Order of two Bloch levels at L in a hexagonal lattice with space group P6/mmm

A particle in the infinite continuum has H = −∇² + V, with

V = −0.3 C₁ + 0.3 C₂
C₁ = cos x + cos y + cos(x − y)
C₂ = [cos(2x − y) + cos(x − 2y) + cos(x + y)] cos z

The coordinates are the phases bᵢ·r of the cell's reciprocal basis, so ∇² = ∂x² + ∂x∂y + ∂y² + 1.5∂z², with energies in units of ħ²b₁²/2m. Reciprocal vectors G = (h, j, l) have integer entries, and |G|² = h² + hj + j² + 1.5l².

At Bloch vector k = (1/2, 0, 1/2), sector A is even under (x, y, z) → (−x, −x + y, z), (x, y, −z) and (x, x − y, z). Sector B is even under (x, x − y, z) and (x, y, −z), and odd under (−x, −x + y, z). Bound their lowest levels, E_A and E_B, and Δ = E_B − E_A.

Bounds are rounded outwards (lower ones down, upper ones up), and each term in a sum's upper bound is rounded up. Percentages, and bounds on Δ for this V, come from the printed numbers.

Term by term, V ≥ v = −(0.3×3 + 0.3×3) = −1.8.

Sector A has symmetrized waves of kinetic energy 0.625, 1.125, 2.125, …, of which nine are needed.

function | kinetic energy t | mean square
f₁ = cos(x/2) cos(z/2) | 0.625 | 1/4
f₂ = cos(x/2 − y) cos(z/2) | 1.125 | 1/4
f₃ = cos(3x/2 − y) cos(z/2) + cos(x/2 + y) cos(z/2) | 2.125 | 1/2
f₄ = cos(3x/2) cos(z/2) | 2.625 | 1/4
f₅ = cos(3x/2 − 2y) cos(z/2) + cos(x/2 − 2y) cos(z/2) | 3.625 | 1/2
f₆ = cos(5x/2 − y) cos(z/2) + cos(3x/2 + y) cos(z/2) | 5.125 | 1/2
f₇ = cos(3x/2 − y) cos(3z/2) + cos(x/2 + y) cos(3z/2) | 5.125 | 1/2
f₈ = cos(3x/2 − 2y) cos(3z/2) + cos(x/2 − 2y) cos(3z/2) | 6.625 | 1/2
f₉ = cos(5x/2 − y) cos(3z/2) + cos(3x/2 + y) cos(3z/2) | 8.125 | 1/2

C₁f₁ = (1/2) f₁ + f₂ + (1/2) f₃ + (1/2) f₄
C₂f₁ = (1/4) f₃ + (1/4) f₅ + (1/4) f₆ + (1/4) f₇ + (1/4) f₈ + (1/4) f₉
Vf₁ = −0.15 f₁ − 0.3 f₂ − 0.075 f₃ − 0.15 f₄ + 0.075 f₅ + 0.075 f₆ + 0.075 f₇ + 0.075 f₈ + 0.075 f₉

So f₁ has energy θ = 0.625 − 0.15 = 0.475, and squared couplings (after normalization) w₂ = 0.3² = 0.09, w₃ = 0.075²×2 = 0.01125, w₄ = 0.15² = 0.0225, w₅ = 0.075²×2 = 0.01125, w₆ = 0.075²×2 = 0.01125, w₇ = 0.075²×2 = 0.01125, w₈ = 0.075²×2 = 0.01125 and w₉ = 0.075²×2 = 0.01125. W = V − v is nonnegative with mean 1.65 in f₁, so Cauchy–Schwarz gives W ≥ |Wf₁⟩⟨Wf₁|/⟨f₁, Wf₁⟩ (Aronszajn). This rank-one term lifts the lowest level of −∇² + v from −1.175 to at least E, for any E between that and the next level, −0.675, at which Σ w/(t + v − E) ≤ 1.65²/(E + 1.175) − 1.65. At E = −0.7 the left side is 0.09/0.025 + 0.01125/1.025 + 0.0225/1.525 + 0.01125/2.525 + 0.0225/4.025 + 0.01125/5.525 + 0.01125/7.025 ≤ 3.600 + 0.011 + 0.015 + 0.005 + 0.006 + 0.003 + 0.002 = 3.642 and the right is at least 4.081, so E_A ≥ −0.7. V averages 0.075 in f₂, so f₁ + u f₂ has energy (0.475 − 0.6 u + 1.2 u²)/(1 + u²), and u = 0.36 gives E_A ≤ 0.37.

Sector B starts at t = 0.625, 2.125, 2.625, …, of which eight are needed.

function | t | mean square
g₁ = sin(x/2) cos(z/2) | 0.625 | 1/4
g₂ = sin(3x/2 − y) cos(z/2) + sin(x/2 + y) cos(z/2) | 2.125 | 1/2
g₃ = sin(3x/2) cos(z/2) | 2.625 | 1/4
g₄ = sin(3x/2 − 2y) cos(z/2) − sin(x/2 − 2y) cos(z/2) | 3.625 | 1/2
g₅ = sin(5x/2 − y) cos(z/2) + sin(3x/2 + y) cos(z/2) | 5.125 | 1/2
g₆ = sin(3x/2 − y) cos(3z/2) + sin(x/2 + y) cos(3z/2) | 5.125 | 1/2
g₇ = sin(3x/2 − 2y) cos(3z/2) − sin(x/2 − 2y) cos(3z/2) | 6.625 | 1/2
g₈ = sin(5x/2 − y) cos(3z/2) + sin(3x/2 + y) cos(3z/2) | 8.125 | 1/2

C₁g₁ = −(1/2) g₁ + (1/2) g₂ + (1/2) g₃
C₂g₁ = −(1/4) g₂ + (1/4) g₄ + (1/4) g₅ − (1/4) g₆ + (1/4) g₇ + (1/4) g₈
Vg₁ = 0.15 g₁ − 0.225 g₂ − 0.15 g₃ + 0.075 g₄ + 0.075 g₅ − 0.075 g₆ + 0.075 g₇ + 0.075 g₈

Here θ = 0.625 + 0.15 = 0.775, and w₂ = 0.225²×2 = 0.10125, w₃ = 0.15² = 0.0225, w₄ = 0.075²×2 = 0.01125, w₅ = 0.075²×2 = 0.01125, w₆ = 0.075²×2 = 0.01125, w₇ = 0.075²×2 = 0.01125 and w₈ = 0.075²×2 = 0.01125. Now W has mean 1.95, and E = 0.19 lies between −1.175 and 0.325. The sum is 0.10125/0.135 + 0.0225/0.635 + 0.01125/1.635 + 0.0225/3.135 + 0.01125/4.635 + 0.01125/6.135 ≤ 0.750 + 0.036 + 0.007 + 0.008 + 0.003 + 0.002 = 0.806, against 1.95²/1.365 − 1.95 ≥ 0.835, so E_B ≥ 0.19. V averages 0.075 in g₂, so g₁ + u g₂ has energy (0.775 − 0.9 u + 4.4 u²)/(1 + 2 u²), and u = 0.15 gives E_B ≤ 0.71.

So far −0.18 ≤ Δ ≤ 1.41, which leaves the order open. Now let P project on a sector's n functions of least kinetic energy, listed above or not. Ritz's upper bound ignores the rest. Schur's lower bound keeps the couplings to them, but lowers V to −1.8 among them. Aronszajn's lowers W = V + 1.8 ≥ 0 to WP(PWP)⁻¹PW, and also bounds the second level, which Temple's inequality needs.

sector | n | Ritz (upper) | Schur | Aronszajn | Temple | (upper − best lower)/splitting | time
A | 1 | 0.48 | −0.76 | −0.70 | no bound | 342% | 5 ms
A | 3 | 0.351 | 0.313 | 0.316 | 0.221 | 10% | 5 ms
A | 7 | 0.346 | 0.333 | 0.333 | 0.293 | 3.8% | 5 ms
A | 16 | 0.33739 | 0.33682 | 0.33683 | 0.33292 | 0.16% | 7 ms
A | 36 | 0.3369359 | 0.3369327 | 0.3369327 | 0.3368811 | 0.00093% | 8 ms
B | 1 | 0.78 | 0.14 | 0.19 | no bound | 171% | 5 ms
B | 3 | 0.689 | 0.677 | 0.677 | 0.655 | 3.5% | 4 ms
B | 7 | 0.6848 | 0.6809 | 0.6809 | 0.6714 | 1.1% | 5 ms
B | 17 | 0.68204 | 0.68191 | 0.68191 | 0.68128 | 0.038% | 5 ms
B | 38 | 0.68193391 | 0.68193331 | 0.68193332 | 0.68192654 | 0.00017% | 9 ms

Hence 0.34499742 ≤ Δ ≤ 0.34500121, and A is lower. Among all the levels at this k (uncertified), E_A is band 2 and E_B is band 3.

First-order perturbation theory gives Δ = 0.3. Second order gives 0.475 − 0.09/0.5 − 0.01125/1.5 − 0.0225/2 − 0.01125/3 − 0.0225/4.5 − 0.01125/6 − 0.01125/7.5 ≈ 0.26413 for A, which is provably too low, by about 21% of |Δ|. For B it gives 0.775 − 0.10125/1.5 − 0.0225/2 − 0.01125/3 − 0.0225/4.5 − 0.01125/6 − 0.01125/7.5 ≈ 0.68413, which is provably too high, by about 0.64% of |Δ|.

By Hellmann–Feynman, ⟨C⟩ is a level's slope in that term's amplitude. The means in the converged states are uncertified, and the last column is proved.

term | mean in f₁ | in state A | in g₁ | in state B | Δ without the term
C₁ | 1/2 | 1.30 | −1/2 | −0.06 | [−0.000001, 0.000001]
C₂ | 0 | 0.05 | 0 | −0.18 | [0.424, 0.425]